One hole at infinite repulsion on a graph of five sites and five bonds

Four electrons, at most one to a site, move with the hopping T for each spin, whose one-particle matrix is also called T. For this Hamiltonian H, enclose the lowest eigenvalue E₀, and compare it with the fully polarized states, for
  (a) T = −(3c₁†c₂ + c₁†c₃ + 3c₂†c₃ + 2c₃†c₄ + 2c₄†c₅ + h.c.)
  (b) T = −(2c₁†c₂ + c₁†c₃ + c₂†c₃ + c₃†c₄ + c₄†c₅ + h.c.)
  (c) T = −(c₁†c₂ + c₁†c₃ + c₂†c₃ + 2c₃†c₄ + c₄†c₅ + h.c.)

Bounds are rounded outwards (lower ones down, upper ones up). Percentages come from the rounded numbers as printed.

(a) Split a state by the hole's site. Each hop maps one part unitarily onto another, so by Cauchy–Schwarz the energy is at least that of one particle whose amplitudes are the parts' norms, with every hopping negative (Nagaoka). For a positive vector, the least ratio of image to vector bounds that matrix from below. The negative hoppings map (18, 23, 21, 10, 4) to (−90, −117, −107, −50, −20), so E₀ ≥ −107/21 ≥ −5.0953.

Among polarized electrons the hole moves with −T. For the hole's amplitudes x in a polarized state, xᵀ(9/2 − T)x = (1/18)(4x₄ + 9x₅)² + (1/1170)(36x₃ + 65x₄)² + (1/2)(2x₁ + 3x₂ + 2x₃)² + (1/10)(5x₁ − 2x₃)² + (129/130)x₃², so no polarized state lies below −9/2.

Pair the electrons instead, in singlets (i,j) = (c†ᵢ↑c†ⱼ↓ + c†ⱼ↑c†ᵢ↓)/√2, and add up one pairing for each site of the hole:
hole | singlets | amplitude a
1 | (2,3)(4,5) | 5
2 | (1,3)(4,5) | 6
3 | (1,2)(4,5) | 6
4 | (1,2)(3,5) | 3
5 | (1,2)(3,4) | 1
A hop moves one end of a singlet, and each loop of 2k sites by which two pairings differ gives their overlap a factor (−½)ᵏ⁻¹. The hops have the overlaps 1 on 1–2, 1–3, 2–3, 3–4, 4–5. So ⟨H⟩ = −2Σ |Tᵢⱼ|·overlap·aᵢaⱼ/Σ aᵢ² = −2(90 + 30 + 108 + 36 + 6)/107 = −540/107 ≤ −5.0467, and no ground state is fully polarized.

Hence −5.0953 ≤ E₀ ≤ −5.0467, a gap of 0.96% of the trial energy's depth below the spectrum's mean (at 0). Numerically (uncertified) E₀ ≈ −5.0627, so the lower bound has 67% of the slack.

(b) The negative hoppings map (25, 25, 21, 9, 4) to (−71, −71, −59, −25, −9), so E₀ ≥ −2.84.

For the hole's amplitudes x in a polarized state, xᵀ(2 − T)x = (1/2)(x₄ + 2x₅)² + (1/6)(2x₃ + 3x₄)² + (1/2)(2x₁ + 2x₂ + x₃)² + (5/6)x₃², so no polarized state lies below −2.

Pair the electrons instead:
hole | singlets | amplitude a
1 | (2,3)(4,5) | 6
2 | (1,3)(4,5) | 6
3 | (1,2)(4,5) | 5
4 | (1,2)(3,5) | 2
5 | (1,2)(3,4) | 1
The hops have the overlaps 1 on 1–2, 1–3, 2–3, 3–4, 4–5. So ⟨H⟩ = −2(72 + 30 + 30 + 10 + 2)/102 = −48/17 ≤ −2.8235, and no ground state is fully polarized.

Hence −2.84 ≤ E₀ ≤ −2.8235, a gap of 0.58% of the trial energy's depth below the spectrum's mean (at 0). Numerically E₀ ≈ −2.8260, so the lower bound has 85% of the slack.

(c) The negative hoppings map (13, 13, 23, 19, 7) to (−36, −36, −64, −53, −19), so E₀ ≥ −53/19 ≥ −2.7895.

For the hole's amplitudes x in a polarized state, xᵀ(5/2 − T)x = (1/10)(2x₄ + 5x₅)² + (1/210)(20x₃ + 21x₄)² + (1/10)(5x₁ + 2x₂ + 2x₃)² + (3/70)(7x₂ + 2x₃)² + (1/42)x₃², so no polarized state lies below −5/2.

Pair the electrons instead:
hole | singlets | amplitude a
1 | (2,5)(3,4) | 1
2 | (1,4)(3,5) | 1
3 | (1,4)(2,5) | 3
4 | (1,3)(2,5) | 3
5 | (1,3)(2,4) | 1
The hops have the overlaps −1/2 on 1–2; 1 on 1–3, 2–3, 3–4, 4–5. So ⟨H⟩ = −2(−1/2 + 3 + 3 + 18 + 3)/21 = −53/21 ≤ −2.5238, and no ground state is fully polarized.

Hence −2.7895 ≤ E₀ ≤ −2.5238, a gap of 11% of the trial energy's depth below the spectrum's mean (at 0). Numerically E₀ ≈ −2.7785, so the upper bound has 96% of the slack.